Delsarte–Yudin bounds for 36 particles on a circle with the double-Gaussian potential exp(−4r²) − 0.25 exp(−r²)

N = 36 classical particles lie on the unit circle in ℝ², and r is the chord between two. The energy E sums exp(−4r²) − 0.25 exp(−r²) over all 630 pairs, and E₀ is its minimum. Particles may coincide.

Bounds are rounded outwards (lower ones down, upper ones up). Gaps and the slack on the trial come from the printed bounds.

Write exp(−4r²) − 0.25 exp(−r²) as f(t), with t = x·y = 1 − r²/2. For a pair at the angle θ put P_k(t) = cos kθ. By the addition theorem, each structure factor S_k = 1 + (1/18) Σ_pairs P_k(t) is a sum of squares. For h = Σ c_k P_k,
E = 648 c₀ − 18 h(1) + Σ_pairs (f − h) + 18 Σ_(k≥1) c_k S_k,
so E₀ ≥ 648 c₀ − 18 h(1) if h ≤ f and c₁, c₂, … ≥ 0. Numerically f = 0.0663 + 0.161 P₁ + 0.173 P₂ + 0.144 P₃ + 0.0976 P₄ + 0.0567 P₅ + 0.0292 P₆ + 0.0135 P₇ + 0.00566 P₈ + … No coefficient with 1 ≤ k ≤ 20 is below −10⁻⁵.

Linear programs find h, and interval arithmetic proves h ≤ f. The dual optimum (uncertified) gives a particle w partners at each contact point t, and its first negative S_k shows the least degree worth trying next.
degree | t (w) with w ≥ 0.01 | f(t) | lower bound | next S_k ≤ −0.002 (k ≤ 36) | seconds
1 | 0.538 (35) | −0.074 | −46.9 | S₂ = −14 | 0.03
2 | −1 (6.2), 0.612 (28.8) | −0.005, −0.07 | −36.9 | S₃ = −32 | 0.03
3 | −0.712 (17.8), 0.681 (17.2) | −0.008, −0.054 | −19.4 | S₄ = −34 | 0.04
4 | −1 (7.2), −0.318 (14.3), 0.787 (13.6) | −0.005, −0.018, 0.019 | −0.8 | S₅ = −34 | 0.04
5 | −0.868 (11.9), −0.011 (11.9), 0.846 (11.2) | −0.006, −0.033, 0.108 | 13.5 | S₆ = −34 | 0.04
7 | −0.925 (9), −0.388 (8.9), 0.37 (8.9), 0.908 (8.2) | −0.005, −0.016, −0.064, 0.271 | 26.32 | S₈ = −34 | 0.04
9 | −0.951 (7.2), −0.591 (7.2), −0.008 (7.1), 0.576 (7.1), 0.937 (6.4) | −0.005, −0.01, −0.033, −0.073, 0.384 | 29.036 | S₁₀ = −33 | 0.04
12 | −1 (2.8), …, −0.126 (5.5), 0.346 (5.5), 0.737 (5.4), 0.959 (4.8) | −0.005, …, −0.026, −0.062, −0.026, 0.49 | 29.4532 | S₁₃ = −33 | 0.05
36 | −0.999 (1.1), …, 0.976 (1), 0.984 (1), 0.996 (0.19), 1 (0.01) | −0.005, …, 0.587, 0.638, 0.72, 0.75 | 29.465446 | – | 0.02

The best of 300 descents has, numerically, the same distances around every particle, with t from −1 to 0.985. Its S_k start 0, 0, 0, 0, 0, 0, 0, 0. Its verified energy gives 29.465446 ≤ E₀ ≤ 29.465447. Random positions average 41.77, so the correlation energy (the amount that the upper bound saves) is 12.30. Relative to the correlation energy, the gap is 621% at degree 1, 540% at 2, 397% at 3, 246% at 4, 130% at 5, 26% at 7, 3.5% at 9, 0.10% at 12 and under 0.0001% at 36.

A short certificate is exactly
h = 0.06544 + 0.1599 P₁ + 0.1728 P₂ + 0.1437 P₃ + 0.0973 P₄ + 0.0565 P₅ + 0.0289 P₆ + 0.0132 P₇ + 0.0054 P₈ + 0.0018 P₉,
with h ≤ f proved on 19 subintervals. It has h(1) = 0.74494 against f(1) = 0.75, so E₀ ≥ 28.996. Its slack on the trial is 0.469. From unrounded values, the S_k supply under 0.1% of that. The table shares out the rest, assigning the trial's pairs to the nearest local minimum of f − h.
t | P₁, P₂, P₃, P₄, P₅, P₆, P₇, P₈, P₉ | f | h | pairs | share of slack
−0.951 | −0.951, 0.809, −0.587, 0.308, 0.001, −0.31, 0.589, −0.81, 0.952 | −0.00505 | −0.00506 | 126 | 9.2%
−0.597 | −0.597, −0.287, 0.94, −0.835, 0.057, 0.767, −0.973, 0.395, 0.502 | −0.01025 | −0.01025 | 144 | 15.2%
0.001 | 0.001, −1, −0.003, 1, 0.005, −1, −0.007, 1, 0.009 | −0.03356 | −0.03362 | 108 | 11.7%
0.578 | 0.578, −0.332, −0.962, −0.78, 0.06, 0.849, 0.922, 0.216, −0.672 | −0.07331 | −0.07346 | 108 | 17.5%
0.937 | 0.937, 0.756, 0.48, 0.143, −0.212, −0.54, −0.8, −0.959, −0.998 | 0.38371 | 0.38361 | 144 | 46.4%

The same h gives E₀ ≥ 0.03272N² − 0.37247N for every N.
N | lower | upper
34 | 25.160 | 25.575
35 | 27.045 | 27.487
36 | 28.996 | 29.465447
37 | 31.012 | 31.511
38 | 33.093 | 33.622